Delsarte–Yudin and Cohn–Woo three-point bounds for 30 axes on ℝP³ with the exponential repulsion exp(−6r)

N = 30 undirected axes in ℝ⁴ act as classical particles. Two at an angle θ have the distance r = sin θ. (As unit quaternions they are orientations of a rigid body, and θ is half the rotation angle.) The energy E sums exp(−6r) over all 435 pairs, and E₀ is its minimum.

Bounds are rounded outwards (lower ones down, upper ones up). The percentages that pairs and triples leave or close come from the printed bounds, and shares of the slack are rounded so that they add up.

Write exp(−6r) as f(t), with t = cos²θ. The zonal polynomials of ℝP³ are P₁ = (4t − 1)/3, P₂ = (16t² − 12t + 1)/5, P₃ = (64t³ − 80t² + 24t − 1)/7, P₄ = (256t⁴ − 448t³ + 240t² − 40t + 1)/9, … By the addition theorem, each structure factor S_k = 1 + (1/15) Σ_pairs P_k(t) is a sum of squares. For h = Σ c_k P_k,
E = 450 c₀ − 15 h(1) + Σ_pairs (f − h) + 15 Σ_(k≥1) c_k S_k,
so E₀ ≥ 450 c₀ − 15 h(1) if h ≤ f and c₁, c₂, … ≥ 0.

Where should h touch f? The uniform moments are ⟨t^j⟩ = 1/4, 1/8, 5/64, 7/128, … If S₁ to S_m vanished, a particle's 29 partners would have Σ t^j = 30⟨t^j⟩ − 1 = 13/2, 11/4, 43/32, 41/64, … up to j = m. Rule m, the Gauss or Radau quadrature for these sums, puts w partners at each root t of a polynomial. As f's derivatives are nonnegative, its Hermite interpolant there is an h ≤ f. Each has c_k ≥ 0, and proves E₀ ≥ 15 Σ w f. The last column is the rule's own 1 + Σ w P_(m+1)(t), which no real configuration can make negative. All entries are calculated from the unrounded t and w.
m | polynomial | t (w) | f(t) | lower bound | S_(m+1)
1 | 58t − 13 | 0.224 (29) | 0.005067 | 2.204 | −4.1
2 | t(26t − 11) | 0 (13.64), 11/26 (15.36) | 0.002479, 0.01049 | 2.924 | −1.6
3 | 32t² − 18t + 1 | 1/16 (18.29), 1/2 (10.71) | 0.002999, 0.01437 | 3.1319 | 0.83
At m = 4, the rule has a root outside (0, 1). Rule 3 has S₅ = 3.6, S₆ = −1.3, S₇ = 1.3, S₈ = 1.2, S₉ = 1.5. Imposing S_k ≥ 0 up to k = 16 gives 3.1442.

For an explicit h of degree 3, round the nodes to 0.05, 0.05, 0.5, 0.5 (doubled where h is tangent). Calculated unrounded and shown to 6 decimals, f's divided differences are
order 0: 0.002885, 0.002885, 0.01437, 0.01437
order 1: 0.008881, 0.02552, 0.060965
order 2: 0.036976, 0.078766
order 3: 0.092867
h = 0.002885 + 0.008881(t − 0.05) + 0.036976(t − 0.05)² + 0.092867(t − 0.05)²(t − 0.5)
= 0.002418 + 0.010059t − 0.018744t² + 0.092867t³
= 0.009845 + 0.036179 P₁ + 0.030419 P₂ + 0.010157 P₃.
Here f − h = (t − 0.05)²(t − 0.5)² f⁽⁴⁾(ξ)/24 ≥ 0, h(1) = 0.0866 and E₀ ≥ 3.131.

Could real particles follow rule 3? Call its shells A, B. The polynomials ℓ_a = Σ ℓ_ak P_k that are 1 on shell a and 0 on the others are 0.5714 − 1.7143 P₁, 0.4286 + 1.7143 P₁. Sums of their products would be uniform averages, so a pair in shell c, at t, would carry 30 Σ ℓ_ak ℓ_bk P_k(t)/n_k − ℓ_a(1)δ_bc − ℓ_b(1)δ_ac triangles with the other sides a and b, where n_k = 1, 9 counts harmonics. The table uses the unrounded t and ℓ.
ab on c | Gram determinant (best signs) | count
AA on A | 0.844 | 9.633
AB on A | 0.463 | 7.653
BB on A | 0.188 | 3.061
AA on B | 0.463 | 13.061
AB on B | 0.188 | 5.224
BB on B | 0.207 | 4.49
The counts aren't all integers.

For three distinct particles x, y, z let u = x·y, v = x·z, p = y·z − uv and q = (1 − u²)(1 − v²). The zonal polynomials of the azimuths about x become Q₀ = 1, Q₁ = p, Q₂ = (3p² − q)/2, Q₃ = (5p³ − 3pq)/2, Q₄ = (35p⁴ − 30p²q + 3q²)/8, Q₅ = (63p⁵ − 70p³q + 15pq²)/8, … Averaged over triples, for i, j of the parity of k, M_k[i, j] = 28⟨u^i v^j Q_k⟩ + ⟨u^(i+j) (1 − u²)^k⟩ is positive semidefinite, by the same addition theorem, and the Gram determinant requires q ≥ p². A semidefinite program adds this up to total degree D, and interval arithmetic verifies its bound.
D | moments | nearest shells t (w) with w > 0.06, uncertified | lower bound | seconds
12 | 33 | 0.01 (6), 0.1 (12.9), 0.51 (10.1) | no gain | 0.7
16 | 63 | 0.001 (4.4), 0.08 (11.4), 0.16 (3.2), 0.51 (9.9), 0.6 (0.1) | 3.1465 | 0.9
20 | 107 | 0 (2.9), 0.05 (9.7), 0.15 (6.3), 0.36 (0.9), 0.52 (9.2) | 3.1552 | 4.8
24 | 168 | …, 0.04 (7.6), 0.12 (7.4), 0.24 (1.5), 0.5 (5.3), 0.54 (4.3) | 3.1575 | 52

The best of 1000 numerical descents has, numerically, 6 kinds of site (5 + 5 + 5 + 5 + 5 + 5), with t from 7×10⁻⁶ to 0.600. Its verified energy gives 3.1575 ≤ E₀ ≤ 3.1785. Random positions average 6.204, so the correlation energy (the amount that the upper bound saves) is 3.026. Pairs alone leave 1.1% of the correlation energy. Triples close 0% of that at D = 12, 6.7% at D = 16, 32.1% at D = 20 and 38.8% at D = 24, leaving 0.69%.

At D = 20 the gain over pairs (uncertified) falls to 87% without M₀, 37% without M₁, 32% without M₂, 7% without M₃, 53% without M₄ and 59% without M₅. It stays above 95% without q ≥ p². These tests don't cover the other constraints. At D = 24, S₁ to S₇ are 0.00037, 0.0029, 0.0094, 1.2, 2.5, 0.23, 0.24 in the relaxed optimum and 0.00013, 0.0047, 0.012, 1.3, 2.2, 0.28, 0.70 in the trial. On the trial, the certificate's slack comes from M₆ (25%), penalized triangles (16%), M₃ (16%), M₄ (15%), M₂ (11%), M₅ (10%) and smaller terms (7%). No pair's slack can exceed the gap, so interval bounds on it show that a ground state has every r ≥ 0.18.